Bounds on the lowest ²E₁ and ⁴A₂ levels of H₆³⁺ (pentagonal pyramid, R = 1.25 bohr)

Three electrons move in the continuum around fixed nuclei: H(1) is the apex of a pentagonal pyramid with every edge R, and H(2), H(3), H(4), H(5) and H(6) go round its base, where R = 1.25. In atomic units Ĥ = h₁ + h₂ + h₃ + 1/r₁₂ + 1/r₁₃ + 1/r₂₃, with h = −∇²/2 − 1/r_H(1) − 1/r_H(2) − 1/r_H(3) − 1/r_H(4) − 1/r_H(5) − 1/r_H(6). Energies omit the nuclear repulsion, 10·1/1.25 + 5·1/2.023 ≈ 10.472. The point group is C5v, with H(1) at (0, 0, 0.55) and H(2) at (1.06, 0, −0.11) and the others placed by symmetry. In each of the sectors ²E₁ (transforming like x) and ⁴A₂, the levels are E₀ ≤ E₁ ≤ …, with each multiplet counted once. Enclose E₀.

Bounds are rounded outwards (lower ones and ρ down, upper ones up). Percentage gaps come from the printed numbers.

The simplest bound unites the centres. With the hydrogen-like g_A = −∇²/2 − 6/r_A, h = (1/6)g_H(1) + (1/6)g_H(2) + (1/6)g_H(3) + (1/6)g_H(4) + (1/6)g_H(5) + (1/6)g_H(6), so dropping the repulsion and filling each g's shells gives at least −40.5 for doublets (1s² 2s) and −27 for quartets (1s 2s 2p). The states of h below −0.84 are counted by the eigenvalues above 1 of its Birman–Schwinger kernel. Expanding that in 1710 Sturmians, with a bound on the rest, shows that eigenvalue number 30 is at most 0.957, so there are only 29: 9×a₁ + 6×e₁ + 4×e₂. Gaussian orbitals |i⟩ approximate those, and 3×a₁ + 2×e₂ + 2×e₁ more allow for correlation. Bounds on their residuals prove h ≥ Σ eᵢ|i⟩⟨i| − 0.84(1 − P), where P projects on all 40. These are the main ones used below, with their radius about the centre of charge, their mean inverse distance from each kind of centre (which shows where they sit) and their e:

orbital | √⟨r²⟩ | ⟨1/r_H(1)⟩ | ⟨1/r_H(2)⟩ | e
1a₁ | 1.03 | 1.27 | 0.90 | −4.568
1e₁ | 1.39 | 0.79 | 0.85 | −3.303
2a₁ | 1.48 | 1.05 | 0.67 | −2.797
1e₂ | 1.9 | 0.60 | 0.70 | −2.117
2e₁ | 2.2 | 0.56 | 0.52 | −1.767
3e₁ | 2.9 | 0.44 | 0.44 | −1.580

Without repulsion a configuration has its bare energy, the sum of its e. Bazley's projection restores part of the repulsion: by Cauchy–Schwarz, 1/r₁₂ is at least the operator that is (Q r₁₂ Q)⁻¹ on a set Q of orbital pairs and 0 elsewhere. One use of it is to split Ĥ into pairs, as half the sum of hᵢ + hⱼ + 2/rᵢⱼ. Each term is then above −6.716 (³E₁) as a triplet and −7.506 (¹A₁) as a singlet. That gives (3/4)(−6.716 − 7.506) ≥ −10.667 for doublets, which have on average 3/2 pairs of each kind, and (3/2)(−6.716) ≥ −10.074 for quartets, whose three pairs are all triplets. With the three projected repulsions kept together, a state with an electron outside P is only known to lie above the other two electrons' bound plus that electron's −0.84. That is a ceiling on the bounds, at −8.274 − 0.84 = −9.114 for doublets and −7.278 − 0.84 = −8.118 for quartets. With all pairs in Q, the sectors with the lowest bounds are:

sector | lowest configuration | bare | configurations | E₀ ≥
²E₁ | (1a₁)² 1e₁ | −4.568 − 4.568 − 3.303 = −12.439 | 4278 | −10.305
²A₁ | (1a₁)² 2a₁ | −4.568 − 4.568 − 2.797 = −11.933 | 2444 | −9.848
²E₂ | (1a₁)² 1e₂ | −4.568 − 4.568 − 2.117 = −11.253 | 4224 | −9.398
²A₂ | 1a₁ (1e₁)² | −4.568 − 3.303 − 3.303 = −11.174 | 1872 | ceiling
⁴A₂ | 1a₁ (1e₁)² | −4.568 − 3.303 − 3.303 = −11.174 | 972 | −9.428
⁴E₁ | 1a₁ 1e₁ 2a₁ | −4.568 − 3.303 − 2.797 = −10.668 | 1984 | −8.946
⁴E₂ | 1a₁ 1e₁ 1e₂ | −4.568 − 3.303 − 2.117 = −9.988 | 1958 | −8.448
⁴A₁ | 1a₁ 1e₁ 2e₁ | −4.568 − 3.303 − 1.767 = −9.638 | 1024 | −8.175

The next bare energies in ²E₁ are (1a₁)² 2e₁ at −10.903, (1a₁)² 3e₁ at −10.716 and 1a₁ 1e₁ 2a₁ at −10.668. The next bare energies in ⁴A₂ are 1a₁ 1e₁ 2e₁ at −9.638, 1a₁ 1e₁ 3e₁ at −9.451 and (1e₁)² 2a₁ at −9.403. With Q limited to pairs of the lowest orbitals (73 s in all), the ceiling and the first two levels' bounds are:

orbitals | ²E₁ ceiling | E₀ ≥ | E₁ ≥ | ⁴A₂ ceiling | E₀ ≥ | E₁ ≥
3 | −9.195 | −10.473 | −10.126 | −8.206 | −9.553 | −9.096
4 | −9.186 | −10.463 | −10.114 | −8.167 | −9.551 | −9.095
5 | −9.163 | −10.433 | −10.091 | −8.154 | −9.532 | −9.082
8 | −9.161 | −10.406 | −10.089 | −8.147 | −9.501 | −9.075
13 | −9.153 | −10.382 | −9.405 | −8.139 | −9.480 | −8.391
20 | −9.148 | −10.372 | −9.400 | −8.135 | −9.471 | −8.387
29 | −9.145 | −10.363 | −9.189 | −8.133 | −9.465 | −8.190
34 | −9.130 | −10.340 | −9.175 | −8.127 | −9.449 | −8.185
40 | −9.114 | −10.305 | −9.154 | −8.118 | −9.428 | −8.171

For a normalized ψ of K symmetrized correlated Gaussians, λ = ⟨Ĥ⟩ is an upper bound and r = (Ĥ − λ)ψ is the residual. If λ < ρ ≤ E₁, then (Ĥ − E₀)(Ĥ − ρ) ≥ 0, which gives Temple's E₀ ≥ λ − ‖r‖²/(ρ − λ). Even with half its kinetic energy, h is certified to stay above −5.4. So with T the electrons' kinetic energy and any s > 0, Ĥ + c ≥ (T + s)/2 for c = 16.2 + s/2. Dividing the product by Ĥ + c discounts the residual's short wavelengths, and gives the weighted bound E₀ ≥ λ − μ(ρ + c)/(ρ − λ) for a certified μ ≥ 2⟨r|(T + s)⁻¹|r⟩. Both norms are rounded up far enough to cover the rounding of λ.

²E₁ has ρ = −9.154, s = 2 and c = 17.2:

K | λ | ‖r‖² | μ | Temple's bound | weighted bound | seconds
1 | −10.032 | 3.39 | 0.360 | −13.90 | −13.332 | 0.5
2 | −10.138 | 2.79 | 0.207 | −12.98 | −11.831 | 1.0
4 | −10.181 | 2.42 | 0.125 | −12.54 | −11.161 | 2.5
8 | −10.223 | 1.19 | 0.0475 | −11.34 | −10.581 | 6.6
16 | −10.240 | 0.956 | 0.0192 | −11.121 | −10.383 | 18
32 | −10.2460 | 0.630 | 0.00851 | −10.823 | −10.3088 | 62
64 | −10.2486 | 0.364 | 0.00249 | −10.582 | −10.2670 | 250

In the last row ρ − λ = 1.0946, so the weighted bound subtracts 0.00249·8.046/1.0946 ≤ 0.0184.

⁴A₂ has ρ = −8.171, s = 5 and c = 18.7:

K | λ | ‖r‖² | μ | Temple's bound | weighted bound | seconds
1 | −9.258 | 2.94 | 0.204 | −11.97 | −11.235 | 0.5
2 | −9.346 | 2.17 | 0.0887 | −11.20 | −10.141 | 1
4 | −9.382 | 1.40 | 0.0378 | −10.54 | −9.711 | 2.4
8 | −9.397 | 1.09 | 0.0174 | −10.287 | −9.547 | 6.9
16 | −9.4042 | 0.558 | 0.00524 | −9.857 | −9.4490 | 21
32 | −9.4063 | 0.341 | 0.00150 | −9.683 | −9.4191 | 70
64 | −9.40691 | 0.179 | 0.000429 | −9.552 | −9.41057 | 270

In the last row ρ − λ = 1.23591, so the weighted bound subtracts 0.000429·10.529/1.23591 ≤ 0.00366.

Here are the lower bounds together. In brackets is each one's gap to the best upper bound, relative to the ionization energy (the ion's ground energy, from a separate trial function, less this level's upper bound: −8.243 + 10.248 = 2.005 for ²E₁) and the mean electron repulsion (1.676 for ⁴A₂).

method | ²E₁ | ⁴A₂
united centres | −40.5 (1509%) | −27 (1050%)
bare | −12.439 (109%) | −11.174 (105%)
pairs | −10.667 (21%) | −10.074 (40%)
Bazley, 40 orbitals | −10.305 (2.8%) | −9.428 (1.3%)
Temple | −10.582 (17%) | −9.552 (8.7%)
weighted | −10.2670 (0.92%) | −9.41057 (0.22%)
E₀ ∈ | [−10.2670, −10.2486] | [−9.41057, −9.40691]

⁴A₂ − ²E₁ is in [0.83803, 0.86009], and the first row whose bound on ⁴A₂ proves that order is "pairs". Adding at least 10.472 for the centres puts ²E₁ above 0.205, at least 1.705 above separated ground-state H + H + H + H⁺ + H⁺ + H⁺ (−1/2 − 1/2 − 1/2 = −1.5). Adding at least 10.472 for the centres puts ⁴A₂ above 1.061, at least 2.561 above separated ground-state H + H + H + H⁺ + H⁺ + H⁺. The lowest doublet is ²E₁, as the same methods give ²A₁ ≥ −9.848, ²E₂ ≥ −9.398 and at least −9.114 in every other sector. The lowest quartet is ⁴A₂, as the same methods give ⁴E₁ ≥ −8.946, ⁴E₂ ≥ −8.448 and ⁴A₁ ≥ −8.175. The last trial functions have these means, which are not bounds (Σ runs over the electrons or their pairs, and equivalent centres are averaged):

state | kinetic energy | r₁₂ | Σ1/rᵢⱼ | Σ1/r_H(1) | Σ1/r_H(2)
²E₁ | 3.437 | 1.82 | 2.015 | 3.026 | 2.535
⁴A₂ | 4.042 | 2.03 | 1.676 | 2.650 | 2.495